Choosing moments to bound the energy of 1,4-dioxin in the Hubbard model

The molecule is C₄H₄O₂, with the SMILES C1=COC=CO1. Its six heavy atoms, numbered in that order, have one π orbital each, and the six bonds are 1–2–3–4–5–6 and 1–6. The Hamiltonian is H = −t Σ hᵢⱼ + Σ εᵢnᵢ + U Σ nᵢ↑nᵢ↓, where hᵢⱼ = Σσ (c†ᵢσ cⱼσ + h.c.) hops along a bond. Here t = 1 and U = 6, so energies are in units of t. The site energy εᵢ is −5 on oxygens 3 and 6, and 0 elsewhere.

E₀ is the lowest energy of this finite lattice model with eight π electrons. Which of 10 families of constraints raise a lower bound on it most?

Bounds are rounded outwards (lower ones down, upper ones up), and in the table of candidates, shares between 1.5% and 2% are rounded down. Unless stated otherwise, gaps and percentages come from the printed numbers.

The Hückel levels are −5.449, −5.317, −1, −0.551, 1 and 1.317, so eight free electrons close a shell below a gap of 1.551, at a total of −24.63. With the interaction, the best determinant found, which breaks spin symmetry with |n↑ − n↓| up to 0.91, gives E₀ ≤ −9.44020, and a numerical eigenvector of spin 0 over 225 determinants gives E₀ ≤ −9.96863. Their difference, 0.52843, serves as the correlation energy.

A ground state makes the matrix ⟨A†B⟩ positive semidefinite for A, B in any list of operators, and has ⟨A†(Σnᵢ − 8)⟩ = 0, so the least ⟨H⟩ under these conditions is a lower bound. The first list has 1, cᵢσ, nᵢ, nᵢ↑nᵢ↓, cᵢ↑cᵢ↓, the spins Sᵢ and their adjoints. Averaging over spin rotations and the four permutations of the atoms that preserve H leaves 42 unknown moments, and the bound is −12.63326. No state has the optimal moments found. They make atom 1 empty, single and double with probabilities p₀ = 0.000, p₁ = 0.976 and p₂ = 0.024, for which Cauchy–Schwarz limits √(⟨h₁₂⟩² + ⟨h₁₆⟩²) to √(8p₁)(√p₀ + √p₂) = 0.43, yet they have √(1.952² + 0.301²) = 1.98.

At atom 1 the equations of motion are
  [c₁↑, H] = −c₂↑ − c₆↑ + 6n₁↓c₁↑,
  [n₁↓c₁↑, H] = 6n₁↓c₁↑ − (n₁↓c₂↑ − S⁻₁c₂↓ + c†₂↓c₁↑c₁↓) − (n₁↓c₆↑ − S⁻₁c₆↓ + c†₆↓c₁↑c₁↓).
They suggest some of these 10 candidates, each taken together with adjoints, spin-rotated images and i ↔ j:
- Hubbard operators: nᵢ↓cᵢ↑ on the 6 atoms
- bond hops: c†ᵢσ cⱼσ′ on the 6 bonds
- bond pairs: cᵢσ cⱼσ′ on the 6 bonds
- spin-dressed electrons: Sᶻᵢcⱼ↑ + S⁻ᵢcⱼ↓ on the 6 bonds
- pair-dressed holes: c†ⱼ↓cᵢ↑cᵢ↓ on the 6 bonds
- exchange operators: Sᵢ·Sⱼ on the 6 bonds
- spin-dressed Hubbard operators: Sᶻᵢ(nⱼ↓ − ½)cⱼ↑ + S⁻ᵢ(nⱼ↑ − ½)cⱼ↓ on the 6 bonds
- distant spin dressings: Sᶻᵢcₖ↑ + S⁻ᵢcₖ↓ on the 6 pairs i, k two bonds apart
- distant hops: c†ᵢσ cₖσ′ on the 6 pairs i, k two bonds apart
- three-site density matrices: ρ ⪰ 0 on the 6 connected triples

Each round tries every candidate left. The table gives the share of the remaining gap that it closes, and the best is kept. A row ends when its family is kept. We stop after five rounds. Figures for sets whose bounds aren't printed use unrounded values.

candidate | round 1 | round 2 | round 3 | round 4 | round 5
Hubbard operators | 93%
bond hops | 89% | 21% | 9% | 22% | 21%
bond pairs | 76% | 0% | 0% | 0% | 0%
spin-dressed electrons | 0% | 85%
pair-dressed holes | 79% | 12% | 29% | 45% | 44%
exchange operators | 0% | 0% | 0% | 1.6% | 5%
spin-dressed Hubbard operators | 0% | 63% | 47% | 57%
distant spin dressings | 0% | 56% | 49%
distant hops | 0% | 0.2% | 0% | 1.9% | 3%
three-site density matrices | 92% | 70% | 39% | 56% | 67%

round | added | moments | largest block | seconds for the kept set | E₀ ≥ | gap/correlation energy
1 | Hubbard operators | 56 | 4 | 0.1 | −10.14312 | 33%
2 | spin-dressed electrons | 98 | 7 | 0.1 | −9.99492 | 5.0%
3 | distant spin dressings | 158 | 10 | 0.2 | −9.98192 | 2.5%
4 | spin-dressed Hubbard operators | 233 | 13 | 0.4 | −9.97436 | 1.1%
5 | three-site density matrices | 301 | 13 | 0.6 | −9.97052 | 0.36%

The spin-dressed electrons work together with the Hubbard operators: they raise the bound by under 0.001 in round 1, but by 0.14820 in round 2. Once the Hubbard operators are in, the gain from three-site density matrices falls from 2.449 to 0.123. Leaving one family out of the final set multiplies its gap by 4.4 (Hubbard operators), 7.3 (spin-dressed electrons), 2.9 (distant spin dressings), 3.1 (spin-dressed Hubbard operators) and 3.0 (three-site density matrices).

Here are some uncertified moments of the optima found, beside the symmetry-averaged trial state's. Spin correlations are left out where the energy needn't fix them yet.

moment | round 1 | round 2 | round 5 | trial state
⟨n₁⟩ | 1.051 | 1.036 | 1.034 | 1.034
⟨n₃⟩ | 1.899 | 1.928 | 1.932 | 1.933
⟨n₁↑n₁↓⟩ | 0.086 | 0.076 | 0.075 | 0.074
⟨n₃↑n₃↓⟩ | 0.899 | 0.928 | 0.932 | 0.933
⟨h₁₂⟩ | 1.089 | 1.091 | 1.096 | 1.097
⟨h₁₆⟩ | 0.454 | 0.376 | 0.359 | 0.357
⟨S₁·S₂⟩ | – | −0.640 | −0.638 | −0.639
⟨S₁·S₆⟩ | – | −0.011 | −0.006 | −0.005

With the multipliers checked in interval arithmetic, the families kept give −9.97052 ≤ E₀ ≤ −9.96863.